Two-electron density-matrix bounds for the cyclobutadiene radical cation (C₄H₄⁺) with C1–C4 and C2–C3 at 2 Å, (7e, 8o)

The model geometry is planar D2h, with these bond lengths in Å: C1–C2, C3–C4 1.38; C1–C4, C2–C3 1.50; C1–H1, C2–H2, C3–H3, C4–H4 1.09. Angle: H1–C1–C2 135°. From there C1–C4 and C2–C3 are set to 2 Å, with the other exactly given coordinates fixed. H is the Coulomb Hamiltonian of 7 electrons in the 8 natural orbitals of a ²B₂g CASSCF/6-31G solution, with 10 inner orbitals (3 ag, 2 b₃g, 3 b₁u, 2 b₂u) kept full. This finite model is defined by its integrals in double precision, and its lower bounds say nothing about the continuum.

Orbitals (D2h labels; main atomic weights):
1 (ag): σ(C2–C3, C1–C4); C 2p 92%, C 2s 8%
2 (b₂u): σ(C2–C3, C1–C4); C 2p 74%, C 2s 22%
3 (b₃u): π(C–C); C 2p 100%
4 (b₂g): mixed π; C 2p 100%
5 (b₁u): σ*(C2–C3, C1–C4); C 2p 80%, C 2s 19%
6 (b₃g): σ*(C2–C3, C1–C4); C 2p 75%, C 2s 21%
7 (b₁g): mixed π; C 2p 100%
8 (au): π*(C–C); C 2p 100%

The determinant Φ with occupations |22210000⟩ and unpaired spins up lies at −153.1715 hartree. E is H's lowest doublet eigenvalue, in millihartree (mEh) from there, and −E will be called the correlation energy. How closely does each positivity condition bound E, and what does it forbid?

Energy bounds are rounded outwards (lower ones down, upper ones up). The gaps and percentages that follow come from the printed numbers, and are rounded down where marked ≥.

⟨H⟩ is linear in the one- and two-electron density matrices (the moments), so its minimum under conditions that every state obeys is a lower bound, here certified in interval arithmetic. The minimizing moments are called the optimum. With annihilators a, occupations n = a†a and their total N, ⟨B†B⟩ ≥ 0 for any linear combination B of monomials aa (D), a†a† (Q) or a†a (G). For aaa (T1) or a†aa (T2), the three-electron terms cancel in ⟨B†B + BB†⟩ ≥ 0. With S_z = S = 1/2, the sum rules are ⟨X(N↑ − 4)⟩ = ⟨X(N↓ − 3)⟩ = ⟨XS₊⟩ = 0 for X = 1 or a†a. They fix 6 ↑↑, 12 ↑↓ and 3 ↓↓ electron pairs, and 6, 20 and 10 hole pairs. The 444 distinct moments fill blocks of these sizes.
operators | Ag | B₁g | B₂g | B₃g | Au | B₁u | B₂u | B₃u
D, Q, ΔS_z = 0 | 8 | 8 | 8 | 8 | 8 | 8 | 8 | 8
D, Q, ΔS_z = ±1 | 0 | 4 | 4 | 4 | 4 | 4 | 4 | 4
G, ΔS_z = 0 | 16 | 16 | 16 | 16 | 16 | 16 | 16 | 16
G, ΔS_z = ±1 | 8 | 8 | 8 | 8 | 8 | 8 | 8 | 8
T1, ΔS_z = ±1/2 | 28 | 28 | 28 | 28 | 28 | 28 | 28 | 28
T1, ΔS_z = ±3/2 | 7 | 7 | 7 | 7 | 7 | 7 | 7 | 7
T2, ΔS_z = ±1/2 | 92 | 92 | 92 | 92 | 92 | 92 | 92 | 92
T2, ΔS_z = ±3/2 | 28 | 28 | 28 | 28 | 28 | 28 | 28 | 28

H couples Φ by V = 178 mEh to a function with occupations |11211100⟩ that lies Δ = 1076 above it, so those two alone reach about Δ/2 − √(V² + Δ²/4) = −29. Full CI (294 ²B₂g functions) gives a state Ψ with the leading weights |22210000⟩ 0.826, |11211100⟩ 0.029, |22100011⟩ 0.023, |12121000⟩ 0.019, |22010020⟩ 0.013, |21120100⟩ 0.013 and occupations 1.906, 1.882, 1.882, 0.994, 0.125, 0.084, 0.073, 0.053. Ψ proves E ≤ −157.73 and is numerically exact, so a lower bound's gap to that is its own slack. Among cheaper upper bounds, CISD (40 functions) gives −140.8, CISDT (121 functions) gives −145.4 and CISDTQ (231 functions) gives −157.18, with excitations counted by orbital occupations.

In the ladder, Pauli caps each spin orbital at one electron. An eigenvalue is the least value of a condition's mean square over B with coefficients of norm 1, and the last column has those below −10⁻⁵ of the next two conditions, at each optimum.
conditions | E ≥ | gap | gap over −E | seconds | eigenvalues
D | −2109 | 1951.27 | 1237% | 0.09 | Q −2.2, G −8.0
D+Pauli | −1877 | 1719.27 | 1090% | 0.1 | Q −0.88, G −4.3
DQ | −1436 | 1278.27 | 810% | 0.1 | G −2.3, T1 −0.49
DG | −187.8 | 30.07 | 19% | 0.2 | Q −0.044, T1 −0.056
DQG | −186.4 | 28.67 | 18% | 0.2 | T1 −0.036, T2 −0.049
DQG+T1 | −172.28 | 14.55 | 9.2% | 0.5 | T2 −0.013
DQG+T2 | −162.08 | 4.35 | 2.8% | 2.5 | T1 −0.0018
DQG+T1+T2 | −161.92 | 4.19 | 2.7% | 3.0 | –

D alone lets orbital 1 [σ(C2–C3, C1–C4)] hold 3.17 electrons, and Pauli closes 12% of the D gap.

The D+Pauli optimum violates Q, for example on orbitals 1 [σ(C2–C3, C1–C4)] and 3 [π(C–C)]. For B = a†₁↑a†₃↑, B†B = (1−n₁↑)(1−n₃↑) = 1 − n₁↑ − n₃↑ + n₁↑n₃↑ has the mean 0.002 in Ψ, but −0.727 in that optimum. In all, Q closes 26% of the D+Pauli gap. Imposing this inequality alone gives E ≥ −1873, or 0.9% of the gain from Q. All of Q on these 2 orbitals gives E ≥ −1856, or 4.8% of that gain.

The DQ optimum violates G, for example on orbitals 2 [σ(C2–C3, C1–C4)] and 4 [mixed π]. For B = a†₂↑a₄↑, B†B = (1−n₂↑)n₄↑ = n₄↑ − n₂↑n₄↑ has the mean 0.053 in Ψ, but −0.926 in that optimum. In all, G closes 98% of the DQ gap. Imposing this inequality alone gains next to nothing. All of G on these 2 orbitals gives E ≥ −1434, or 0.2% of the gain from G.

The DG optimum violates Q, for example on orbitals 1, 2 [σ(C2–C3, C1–C4)] and 5, 6 [σ*(C2–C3, C1–C4)]. Take B₁ = a†₂↑a†₆↑ and B₂ = a†₁↑a†₅↑.
rounded mean of | Ψ | DG
B₁†B₁ = (1−n₂↑)(1−n₆↑) = 1 − n₂↑ − n₆↑ + n₂↑n₆↑ | 0.026 | 0.041
B₂†B₂ = (1−n₁↑)(1−n₅↑) = 1 − n₁↑ − n₅↑ + n₁↑n₅↑ | 0.013 | 0.002
B₁†B₂ = a₆↑a₂↑a†₁↑a†₅↑ = a†₁↑a†₅↑a₆↑a₂↑ | −0.017 | −0.022
In the last column the cross term's size exceeds the Cauchy–Schwarz limit √(0.041×0.002) = 0.009. For B = B₁ + 2B₂, ⟨B†B⟩ = 0.041 + 4×0.002 − 4×0.022 = −0.039, against 0.010 in Ψ. In all, Q closes 4.7% of the DG gap. Imposing this 2×2 block alone gives E ≥ −187.6, or 14% of the gain from Q. All of Q on these 4 orbitals gives E ≥ −187.4, or 29% of that gain.

The DQG optimum violates T1, for example on orbitals 3 [π(C–C)] and 4, 7 [mixed π]. For B = a₇↑a₄↓a₃↑ (braces are anticommutators), {B†, B} = n₃↑n₄↓n₇↑ + (1−n₃↑)(1−n₄↓)(1−n₇↑) = 1 − n₃↑ − n₄↓ − n₇↑ + n₃↑n₄↓ + n₃↑n₇↑ + n₄↓n₇↑ has the mean 0.014 in Ψ, but −0.020 in that optimum. In all, T1 closes 49% of the DQG gap. Imposing this inequality alone gives E ≥ −186.2, or 1.4% of the gain from T1. All of T1 on these 3 orbitals gives E ≥ −186.1, or 2.1% of that gain.

The DQG optimum violates T2, for example on orbitals 4, 7 [mixed π]. For B = a†₇↓a₇↑a₄↓, {B†, B} = n₄↓n₇↑(1−n₇↓) + (1−n₄↓)(1−n₇↑)n₇↓ = n₇↓ + n₄↓n₇↑ − n₄↓n₇↓ − n₇↑n₇↓ has the mean 0.021 in Ψ, but −0.016 in that optimum. In all, T2 closes 85% of the DQG gap. Imposing this inequality alone gains next to nothing. All of T2 on these 2 orbitals gains next to nothing.

The DQG+T1 optimum violates T2, for example on orbitals 3 [π(C–C)], 4, 7 [mixed π] and 8 [π*(C–C)]. Take B₁ = a†₃↑a₈↓a₇↑, B₂ = a†₄↑a₈↓a₈↑ and B₃ = a†₇↓a₈↓a₃↓.
rounded mean of | Ψ | DQG+T1
{B₁†, B₁} = (1−n₃↑)n₇↑n₈↓ + n₃↑(1−n₇↑)(1−n₈↓) = n₃↑ − n₃↑n₇↑ − n₃↑n₈↓ + n₇↑n₈↓ | 0.9431 | 0.9292
{B₂†, B₂} = (1−n₄↑)n₈↑n₈↓ + n₄↑(1−n₈↑)(1−n₈↓) | 0.9388 | 0.9242
{B₃†, B₃} = n₃↓(1−n₇↓)n₈↓ + (1−n₃↓)n₇↓(1−n₈↓) | 0.0325 | 0.0303
{B₁†, B₂} = −[n₈↓ + (1−n₈↓)]a†₄↑a†₇↑a₈↑a₃↑ = −a†₄↑a†₇↑a₈↑a₃↑ | −0.0157 | −0.0183
{B₁†, B₃} = [n₈↓ + (1−n₈↓)]a†₇↑a†₇↓a₃↓a₃↑ = a†₇↑a†₇↓a₃↓a₃↑ | −0.1118 | −0.1253
{B₂†, B₃} = [n₈↓ + (1−n₈↓)]a†₇↓a†₈↑a₄↑a₃↓ = a†₇↓a†₈↑a₄↑a₃↓ | 0.1174 | 0.1253
For B = B₁ − B₂ + 7B₃, the last column gives ⟨B†B + BB†⟩ = 0.9292 + 0.9242 + 49×0.0303 + 2×0.0183 − 14×0.1253 − 14×0.1253 = −0.1337, against 0.2970 in Ψ. In all, T2 closes 71% of the DQG+T1 gap. Imposing this 3×3 block alone gains next to nothing. All of T2 on these 4 orbitals gives E ≥ −172.14, or 1.4% of the gain from T2.

The optima's moments, here and above, are uncertified. In this selection, n with no arrow counts both spins, and S is an orbital's spin.
rounded mean of | Ψ | DQG+T1+T2 | DQG+T1 | DQG | DQ
n₁ | 1.906 | 1.899 | 1.892 | 1.888 | 1.037
n₂ | 1.882 | 1.867 | 1.807 | 1.761 | 0.958
n₃ | 1.882 | 1.868 | 1.863 | 1.838 | 1.020
n₄ | 0.994 | 0.996 | 1.016 | 1.048 | 0.980
n₅ | 0.125 | 0.139 | 0.168 | 0.176 | 0.867
n₆ | 0.084 | 0.090 | 0.091 | 0.092 | 0.774
n₇ | 0.073 | 0.082 | 0.100 | 0.125 | 0.708
n₈ | 0.053 | 0.058 | 0.063 | 0.073 | 0.656
a†₅↑a†₅↓a₂↓a₂↑ | −0.113 | −0.118 | −0.108 | −0.110 | 0.470
a†₇↑a†₇↓a₃↓a₃↑ | −0.112 | −0.114 | −0.125 | −0.132 | −0.411
a†₅↑a†₅↓a₁↓a₁↑ | −0.096 | −0.097 | −0.105 | −0.104 | −0.522
S₁·S₂ | −0.023 | −0.025 | −0.024 | −0.028 | 0.264
S₅·S₆ | −0.022 | −0.024 | −0.021 | −0.027 | 0.165

So −161.92 ≤ E ≤ −157.73. CISD provably holds at least 140.8/186.4 ≥ 75.5% of the correlation energy by DQG, and 140.8/161.92 ≥ 86.9% by DQG+T1+T2.